Density-matrix bounds for GaH⁻ as its bond stretches, (5e, 5o)

The bond length is set to r = 1.5, 1.73, 2.1, 2.5, 2.9, 3.5 and 4.3 Å. At each point H is the Coulomb Hamiltonian of 5 electrons in the 5 natural orbitals of a ²B₁ CASSCF/cc-pVDZ solution, with 14 inner orbitals (7 a₁, 1 a₂, 3 b₁, 3 b₂) kept full. This finite model is defined by its integrals in double precision, and its lower bounds say nothing about the continuum.

Orbitals at 1.73 Å (C2v labels; main atomic weights):
1 (a₁): σ; H 1s 54%, Ga 4s 27%
2 (a₁): σ on Ga; Ga 4s 62%, Ga 4p 30%
3 (b₁), 4 (b₂): Ga 4pπ
5 (a₁): σ*; Ga 4p 48%, H 1s 39%

E(r) is H's lowest doublet eigenvalue, in millihartree (mEh) from −1923.741 hartree. The correlation energy will mean its depth below Φ, the high-spin determinant of these orbitals with most weight in that state. How do the lower bounds hold up along this path, and what do they prove about its shape?

Energy bounds are rounded outwards (lower ones down, upper ones up). The gaps and percentages that follow come from the printed numbers, and are rounded up where marked ≤.

⟨H⟩ is linear in the one- and two-electron density matrices (the moments), so its minimum under conditions that every state obeys is a lower bound, here certified in interval arithmetic. The minimizing moments are called the optimum. With annihilators a, occupations n = a†a and their total N, ⟨B†B⟩ ≥ 0 for any linear combination B of monomials aa (D), a†a† (Q) or a†a (G). For aaa (T1) or a†aa (T2), the three-electron terms cancel in ⟨B†B + BB†⟩ ≥ 0. With S_z = S = 1/2, the sum rules are ⟨X(N↑ − 3)⟩ = ⟨X(N↓ − 2)⟩ = ⟨XS₊⟩ = 0 for X = 1 or a†a.

Full CI gives the trial state Ψ (²B₁), which is numerically exact, so the gaps below are the lower bounds' own slack.
r | natural occupations | weight of Φ | correlation energy | E ≤
1.5 Å | 1.98 1.93 1.00 0.06 0.02 | 0.96 | 28.2 | −18.194
1.73 Å | 1.98 1.94 1.00 0.06 0.03 | 0.96 | 30.2 | −30.035
2.1 Å | 1.96 1.93 1.00 0.05 0.05 | 0.95 | 34.1 | −22.434
2.5 Å | 1.96 1.92 1.00 0.08 0.05 | 0.94 | 38.3 | −6.107
2.9 Å | 1.96 1.89 1.00 0.11 0.05 | 0.92 | 42.1 | 9.307
3.5 Å | 1.96 1.86 1.00 0.14 0.04 | 0.90 | 47.7 | 27.708
4.3 Å | 1.96 1.76 1.00 0.24 0.04 | 0.85 | 61.8 | 45.007

Lower bounds, with each gap as a share of the correlation energy:
r | DQ | DQG | DQG+T1 | DQG+T1+T2
1.5 Å | −28.22 (36%) | −19.088 (3.2%) | −18.267 (0.26%) | −18.195 (≤ 0.0036%)
1.73 Å | −41.15 (37%) | −30.871 (2.8%) | −30.096 (0.20%) | −30.036 (≤ 0.0034%)
2.1 Å | −34.74 (36%) | −23.224 (2.3%) | −22.487 (0.16%) | −22.435 (≤ 0.0030%)
2.5 Å | −18.41 (32%) | −6.862 (2.0%) | −6.154 (0.12%) | −6.108 (≤ 0.0027%)
2.9 Å | −2.16 (27%) | 8.586 (1.7%) | 9.267 (0.095%) | 9.306 (≤ 0.0024%)
3.5 Å | 17.13 (22%) | 27.030 (1.4%) | 27.667 (0.086%) | 27.707 (≤ 0.0021%)
4.3 Å | 33.86 (18%) | 44.256 (1.2%) | 44.945 (0.10%) | 45.006 (≤ 0.0017%)
mean seconds | 0.07 | 0.1 | 0.2 | 0.7

Next is the DQG optimum, uncertified. An eigenvalue is the least value of a condition's mean square over B with coefficients of norm 1 (– if above −10⁻⁵).
r | DQG gap | largest difference from Ψ's occupations | T1 eigenvalue | T2 eigenvalue | gap closed by T1
1.5 Å | 0.894 | 0.0037 | −0.0033 | −0.0048 | 92%
1.73 Å | 0.836 | 0.0037 | −0.0024 | −0.0043 | 93%
2.1 Å | 0.790 | 0.0040 | −0.0027 | −0.0044 | 93%
2.5 Å | 0.755 | 0.0045 | −0.0035 | −0.0051 | 94%
2.9 Å | 0.721 | 0.0047 | −0.0041 | −0.0059 | 94%
3.5 Å | 0.678 | 0.0047 | −0.0047 | −0.0068 | 94%
4.3 Å | 0.751 | 0.0066 | −0.0067 | −0.011 | 92%

At 1.5 Å, where the DQG gap is largest in mEh, Ψ has the leading weights |22100⟩ 0.957, |20120⟩ 0.031, |02102⟩ 0.0070 (digits are occupations of that point's natural orbitals, in order). The DQG optimum violates T2, for example on orbitals 1 [σ], 2 [σ on Ga], 3 [Ga 4pπ] and 5 [σ*]. Take B₁ = a†₂↓a₅↓a₃↓, B₂ = a†₅↑a₃↓a₁↑ and B₃ = a†₅↑a₅↓a₃↑ (braces are anticommutators).
rounded mean of | Ψ | DQG
{B₁†, B₁} = (1−n₂↓)n₃↓n₅↓ + n₂↓(1−n₃↓)(1−n₅↓) = n₂↓ − n₂↓n₃↓ − n₂↓n₅↓ + n₃↓n₅↓ | 0.9580 | 0.9604
{B₂†, B₂} = n₁↑n₃↓(1−n₅↑) + (1−n₁↑)(1−n₃↓)n₅↑ | 0.0084 | 0.0081
{B₃†, B₃} = n₃↑(1−n₅↑)n₅↓ + (1−n₃↑)n₅↑(1−n₅↓) | 0.0010 | 0.0009
{B₁†, B₂} = −[n₃↓ + (1−n₃↓)]a†₅↑a†₅↓a₂↓a₁↑ = −a†₅↑a†₅↓a₂↓a₁↑ | 0.0301 | 0.0276
{B₁†, B₃} = [n₅↓ + (1−n₅↓)]a†₃↓a†₅↑a₃↑a₂↓ = a†₃↓a†₅↑a₃↑a₂↓ | −0.0130 | −0.0314
{B₂†, B₃} = [(1−n₅↑) + n₅↑]a†₁↑a†₃↓a₅↓a₃↑ = a†₁↑a†₃↓a₅↓a₃↑ | 0.0018 | 0.0022
For B = B₁ − 6B₂ + 16B₃, the last column gives ⟨B†B + BB†⟩ = 0.9604 + 36×0.0081 + 256×0.0009 − 12×0.0276 − 32×0.0314 − 192×0.0022 = −0.2760, against 0.3936 in Ψ. Alone, this 3×3 block gives E ≥ −18.948, closing 16% of the gap.

That optimum also violates T1, for example on orbitals 1 [σ], 2 [σ on Ga], 3 [Ga 4pπ] and 5 [σ*]. Take B₁ = a₅↓a₅↑a₃↓, B₂ = a₃↓a₁↓a₁↑ and B₃ = a₅↓a₃↑a₂↓, with {B₂†, B₃} = 0.
rounded mean of | Ψ | DQG
{B₁†, B₁} = n₃↓n₅↑n₅↓ + (1−n₃↓)(1−n₅↑)(1−n₅↓) = 1 − n₃↓ − n₅↑ − n₅↓ + n₃↓n₅↑ + n₃↓n₅↓ + n₅↑n₅↓ | 0.9889 | 0.9901
{B₂†, B₂} = n₁↑n₁↓n₃↓ + (1−n₁↑)(1−n₁↓)(1−n₃↓) | 0.0075 | 0.0073
{B₃†, B₃} = n₂↓n₃↑n₅↓ + (1−n₂↓)(1−n₃↑)(1−n₅↓) | 0.0084 | 0.0061
{B₁†, B₂} = [n₃↓ + (1−n₃↓)]a†₅↑a†₅↓a₁↓a₁↑ = a†₅↑a†₅↓a₁↓a₁↑ | −0.0846 | −0.0864
{B₁†, B₃} = [n₅↓ + (1−n₅↓)]a†₃↓a†₅↑a₃↑a₂↓ = a†₃↓a†₅↑a₃↑a₂↓ | −0.0130 | −0.0314
For B = B₁ + 9B₂ + 4B₃, the last column gives ⟨B†B + BB†⟩ = 0.9901 + 81×0.0073 + 16×0.0061 − 18×0.0864 − 8×0.0314 = −0.1274, against 0.1040 in Ψ. Alone, this 3×3 block gives E ≥ −19.045, closing 4.8% of the gap.

At 1.73 Å, Ψ has the leading weights |22100⟩ 0.955, |20120⟩ 0.027, |02102⟩ 0.0084. The DQG optimum violates T2, for example on orbitals 1 [σ], 2 [σ on Ga] and 5 [σ*]. Take B₁ = a†₅↑a₂↓a₁↓ and B₂ = a†₂↑a₅↓a₁↓.
rounded mean of | Ψ | DQG
{B₁†, B₁} = n₁↓n₂↓(1−n₅↑) + (1−n₁↓)(1−n₂↓)n₅↑ = n₅↑ + n₁↓n₂↓ − n₁↓n₅↑ − n₂↓n₅↑ | 0.9559 | 0.9606
{B₂†, B₂} = n₁↓(1−n₂↑)n₅↓ + (1−n₁↓)n₂↑(1−n₅↓) | 0.0025 | 0.0014
{B₁†, B₂} = −[n₁↓ + (1−n₁↓)]a†₂↑a†₂↓a₅↓a₅↑ = −a†₂↑a†₂↓a₅↓a₅↑ | 0.0394 | 0.0470
In the last column the cross term's size exceeds the Cauchy–Schwarz limit √(0.9606×0.0014) = 0.0367. For B = B₁ − 15B₂, ⟨B†B + BB†⟩ = 0.9606 + 225×0.0014 − 30×0.0470 = −0.1344, against 0.3364 in Ψ. Alone, this 2×2 block gives E ≥ −30.848, closing 2.8% of the gap.

That optimum also violates T1, for example on orbitals 1 [σ], 2 [σ on Ga], 4 [Ga 4pπ] and 5 [σ*]. Take B₁ = a₅↑a₄↓a₁↓ and B₂ = a₄↑a₂↓a₁↓.
rounded mean of | Ψ | DQG
{B₁†, B₁} = n₁↓n₄↓n₅↑ + (1−n₁↓)(1−n₄↓)(1−n₅↑) = 1 − n₁↓ − n₄↓ − n₅↑ + n₁↓n₄↓ + n₁↓n₅↑ + n₄↓n₅↑ | 0.0002 | 0.0004
{B₂†, B₂} = n₁↓n₂↓n₄↑ + (1−n₁↓)(1−n₂↓)(1−n₄↑) | 0.0000 | 0.0002
{B₁†, B₂} = [n₁↓ + (1−n₁↓)]a†₄↓a†₅↑a₄↑a₂↓ = a†₄↓a†₅↑a₄↑a₂↓ | 0.0000 | 0.0011
In the last column the cross term's size exceeds the Cauchy–Schwarz limit √(0.0004×0.0002) = 0.0003. For B = B₁ − B₂, ⟨B†B + BB†⟩ = 0.0004 + 0.0002 − 2×0.0011 = −0.0016, against 0.0002 in Ψ. Alone, this 2×2 block gives E ≥ −30.867, closing 0.5% of the gap.

At 4.3 Å, Ψ has the leading weights |22100⟩ 0.850, |20120⟩ 0.107, |21110⟩ 0.021. The DQG optimum violates T1, for example on orbitals 1 [Ga 4sσ], 2 [σ], 4 [σ*] and 5 [Ga 4pπ]. Take B₁ = a₅↓a₄↑a₁↓ and B₂ = a₅↑a₂↓a₁↓.
rounded mean of | Ψ | DQG
{B₁†, B₁} = n₁↓n₄↑n₅↓ + (1−n₁↓)(1−n₄↑)(1−n₅↓) = 1 − n₁↓ − n₄↑ − n₅↓ + n₁↓n₄↑ + n₁↓n₅↓ + n₄↑n₅↓ | 0.000 | 0.000
{B₂†, B₂} = n₁↓n₂↓n₅↑ + (1−n₁↓)(1−n₂↓)(1−n₅↑) | 0.000 | −0.001
{B₁†, B₂} = [n₁↓ + (1−n₁↓)]a†₄↑a†₅↓a₅↑a₂↓ = a†₄↑a†₅↓a₅↑a₂↓ | 0.000 | −0.005
The last column's −0.001 for B₂ is already impossible, and the cross term makes it worse. For B = B₁ + B₂, ⟨B†B + BB†⟩ = 0.000 − 0.001 − 2×0.005 = −0.011, against 0.000 in Ψ. Alone, this 2×2 block, the better of two tried, gives E ≥ 44.316, closing 8.0% of the gap.

One point's lower bound and another's upper bound enclose E(4.3 Å) − E(1.73 Å), which the trial energies put at 75.042.
conditions | at least | at most | width over that
DQG | 44.256 − (−30.035) = 74.291 | 45.007 − (−30.871) = 75.878 | 2.1%
DQG+T1 | 44.945 − (−30.035) = 74.98 | 45.007 − (−30.096) = 75.103 | 0.16%
DQG+T1+T2 | 45.006 − (−30.035) = 75.041 | 45.007 − (−30.036) = 75.043 | 0.0027%
DQG proves that 1.73 Å is the lowest of these points in this orbital space, whereas DQ cannot rule out 2.1 Å.